Testing a local energy checked on a grid for a three-term power-law potential in three dimensions

(a) A particle in three dimensions has H = −∇² + V with V = 4r³ + r/4 − 10/r (ħ²/2m = 1). E₀ is its lowest energy. The ground state has no node, so work among radial states. Here ∇²ψ = ψ″ + 2ψ′/r, with weight r². Let C be the least value of Hξ/ξ at r = 1, 2 and 3, where ξ > 0 has −ξ′/ξ = 4r − 3. Prove or refute the claim E₀ ≥ C.
(b) A particle in three dimensions has H = −∇² + V with V = 4r³ + r/4 − 10/r (ħ²/2m = 1). E₀ is its lowest energy with angular momentum ℓ = 1. Writing ψ = rYf(r), with Y a spherical harmonic, makes f a radial function in 5 dimensions, with ∇²f = f″ + 4f′/r and weight r⁴. Let C be the least value of Hξ/ξ at r = 1, 2 and 3, where ξ > 0 stands for f and has −ξ′/ξ = 9r/2 − 5/2. Prove or refute the claim E₀ ≥ C.
(c) A particle in three dimensions has H = −∇² + V with V = 4r³ + r/4 − 10/r (ħ²/2m = 1). E₀ is its lowest energy with angular momentum ℓ = 2. Writing ψ = r²Yf(r), with Y a spherical harmonic, makes f a radial function in 7 dimensions, with ∇²f = f″ + 6f′/r and weight r⁶. Let C be the least value of Hξ/ξ at r = 1, 2 and 3, where ξ > 0 stands for f and has −ξ′/ξ = 7r/2 − 1/r. Prove or refute the claim E₀ ≥ C.

Bounds are rounded outwards (lower ones down, upper ones up). Gaps and percentages come from the rounded numbers as printed.

(a) The local energy is 4r³ + r/4 − 10/r + (12 − 6/r) − (16r² − 24r + 9) = 4r³ − 16r² + 97r/4 + 3 − 16/r, with the values
  r = 1: 4 − 16 + 97/4 + 3 − 16 = −3/4
  r = 2: 32 − 64 + 97/2 + 3 − 8 = 23/2
  r = 3: 108 − 144 + 291/4 + 3 − 16/3 = 413/12
so C = −3/4 = −0.75. But at r = 1/2 it is 1/2 − 4 + 97/8 + 3 − 32 = −163/8, which is lower, so Barta's inequality with ξ does not give C.

The state ψ = e^(−ar) has ⟨rⁿ⁺¹⟩/⟨rⁿ⟩ = (n + 3)/(2a), and kinetic energy a². So ⟨H⟩ = a² + 30/a³ + 3/(8a) − 10a, which has a minimum near a = 5.08, and a = 5 gives E₀ ≤ 25 + 6/25 + 3/40 − 50 = −4937/200 = −24.685. That is less than C, so the claim is false.

A valid lower bound. For real W(r), integrating ‖ψ′ + Wψ‖² by parts gives H = A†A + U, with A = d/dr + W and U = V + div W − W², where div W = W′ + 2W/r (it is enough to treat ψ that vanish near r = 0). As A†A ≥ 0, E₀ ≥ inf U, and a number lies under U if the difference can be written with no negative term. With W = br + a, U = 4r³ − b²r² + (1/4 − 2ab)r + 3b − a² + (2a − 10)/r, and inf U is largest near a = 5.00 and b = 0.130. For W = r/6 + 5,
  div W = 1/2 + 10/r and W² = r²/36 + 5r/3 + 25
  U = 4r³ − r²/36 − 17r/12 − 49/2
  U + 149/6 = 4r³ − r²/36 − 17r/12 + 1/3 = (r − 1/3)²(4r + 71/32) + (121/288)(r − 5/11)² ≥ 0
so E₀ ≥ −149/6 > −24.834.

So −24.834 ≤ E₀ ≤ −24.685, a gap of 0.58% of the kinetic energy (25.7). Numerically (uncertified) E₀ ≈ −24.6979. On the same scale the lower bound misses it by 0.53%, and the upper by 0.050%. C = −0.75 lies above the numerical E₀ by 93% of that scale.

(b) The local energy is 4r³ + r/4 − 10/r + (45/2 − 10/r) − (81r²/4 − 45r/2 + 25/4) = 4r³ − 81r²/4 + 91r/4 + 65/4 − 20/r, with the values
  r = 1: 4 − 81/4 + 91/4 + 65/4 − 20 = 11/4
  r = 2: 32 − 81 + 91/2 + 65/4 − 10 = 11/4
  r = 3: 108 − 729/4 + 273/4 + 65/4 − 20/3 = 43/12
so C = 11/4 = 2.75. But at r = 1/2 it is 1/2 − 81/16 + 91/8 + 65/4 − 40 = −271/16, which is lower, so Barta's inequality with ξ does not give C.

The state f = e^(−a²r²/2) has ⟨rⁿ⁺²⟩/⟨rⁿ⟩ = (n + 5)/(2a²) and ⟨r⟩ = 8/(3√π·a), and kinetic energy 5a²/2. So ⟨H⟩ = 5a²/2 + 32/(√π·a³) + 2/(3√π·a) − 40a/(3√π), which has a minimum near a = 2.09, and a = 2 gives E₀ ≤ 10 + 4/√π + 1/(3√π) − 80/(3√π) = 10 − 67/(3√π) < −2.60. That is less than C, so the claim is false.

A valid lower bound. For real W(r), integrating ‖f′ + Wf‖² by parts gives H = A†A + U, with A = d/dr + W and U = V + div W − W², where div W = W′ + 4W/r (it is enough to treat f that vanish near r = 0). With W = kr + b + a/r, U = 4r³ − k²r² + (1/4 − 2bk)r − 2ak − b² + 5k + (−2ab + 4b − 10)/r + (3a − a²)/r², and inf U is largest near a = 0.163, b = 1.73 and k = 1.89. For W = 7r/4 + 15/8 + 1/(8r),
  div W = 35/4 + 15/(2r) + 3/(8r²) and W² = 49r²/16 + 105r/16 + 253/64 + 15/(32r) + 1/(64r²)
  U = 4r³ − 49r²/16 − 101r/16 + 307/64 − 95/(32r) + 23/(64r²)
  r²(U + 2887/864) = 4r⁵ − 49r⁴/16 − 101r³/16 + 14063r²/1728 − 95r/32 + 23/64 = (r − 5/6)²[(r − 1/3)²(4r + 97/720) + (2209/360)(r − 79/282)²] + 151/10368 ≥ 0
so E₀ ≥ −2887/864 > −3.35.

So −3.35 ≤ E₀ ≤ −2.60, a gap of 6.5% of the kinetic energy (11.5). Numerically (uncertified) E₀ ≈ −3.052. On the same scale the lower bound misses it by 2.6%, and the upper by 3.9%. C = 2.75 lies above the numerical E₀ by 50% of that scale.

(c) The local energy is 4r³ + r/4 − 10/r + (49/2 − 5/r²) − (49r²/4 − 7 + 1/r²) = 4r³ − 49r²/4 + r/4 + 63/2 − 10/r − 6/r², with the values
  r = 1: 4 − 49/4 + 1/4 + 63/2 − 10 − 6 = 15/2
  r = 2: 32 − 49 + 1/2 + 63/2 − 5 − 3/2 = 17/2
  r = 3: 108 − 441/4 + 3/4 + 63/2 − 10/3 − 2/3 = 26
so C = 15/2 = 7.5. But at r = 1/2 it is 1/2 − 49/16 + 1/8 + 63/2 − 20 − 24 = −239/16, which is lower, so Barta's inequality with ξ does not give C.

The state f = e^(−a²r²/2) has ⟨rⁿ⁺²⟩/⟨rⁿ⟩ = (n + 7)/(2a²) and ⟨r⟩ = 16/(5√π·a), and kinetic energy 7a²/2. So ⟨H⟩ = 7a²/2 + 256/(5√π·a³) + 4/(5√π·a) − 32a/(3√π), which has a minimum near a = 1.88, and a = 9/5 gives E₀ ≤ 567/50 + 6400/(729√π) + 4/(9√π) − 96/(5√π) < 5.72. That is less than C, so the claim is false.

A valid lower bound. For real W(r), integrating ‖f′ + Wf‖² by parts gives H = A†A + U, with A = d/dr + W and U = V + div W − W², where div W = W′ + 6W/r (it is enough to treat f that vanish near r = 0). With W = a, U = 4r³ + r/4 − a² + (6a − 10)/r, and inf U is largest near a = 3.22. For W = 3,
  div W = 18/r and W² = 9
  U = 4r³ + r/4 − 9 + 8/r
  r(U − 3) = 4r⁴ + r²/4 − 12r + 8 = (r − 7/8)²(4r² + 7r + 2671/592) + (729/148)(r − 415/432)² ≥ 0
so E₀ ≥ 3.

So 3.00 ≤ E₀ ≤ 5.72, a gap of 22% of the kinetic energy (12.5). Numerically (uncertified) E₀ ≈ 5.572. On the same scale the lower bound misses it by 21%, and the upper by 1.2%. C = 7.5 lies above the numerical E₀ by 15% of that scale.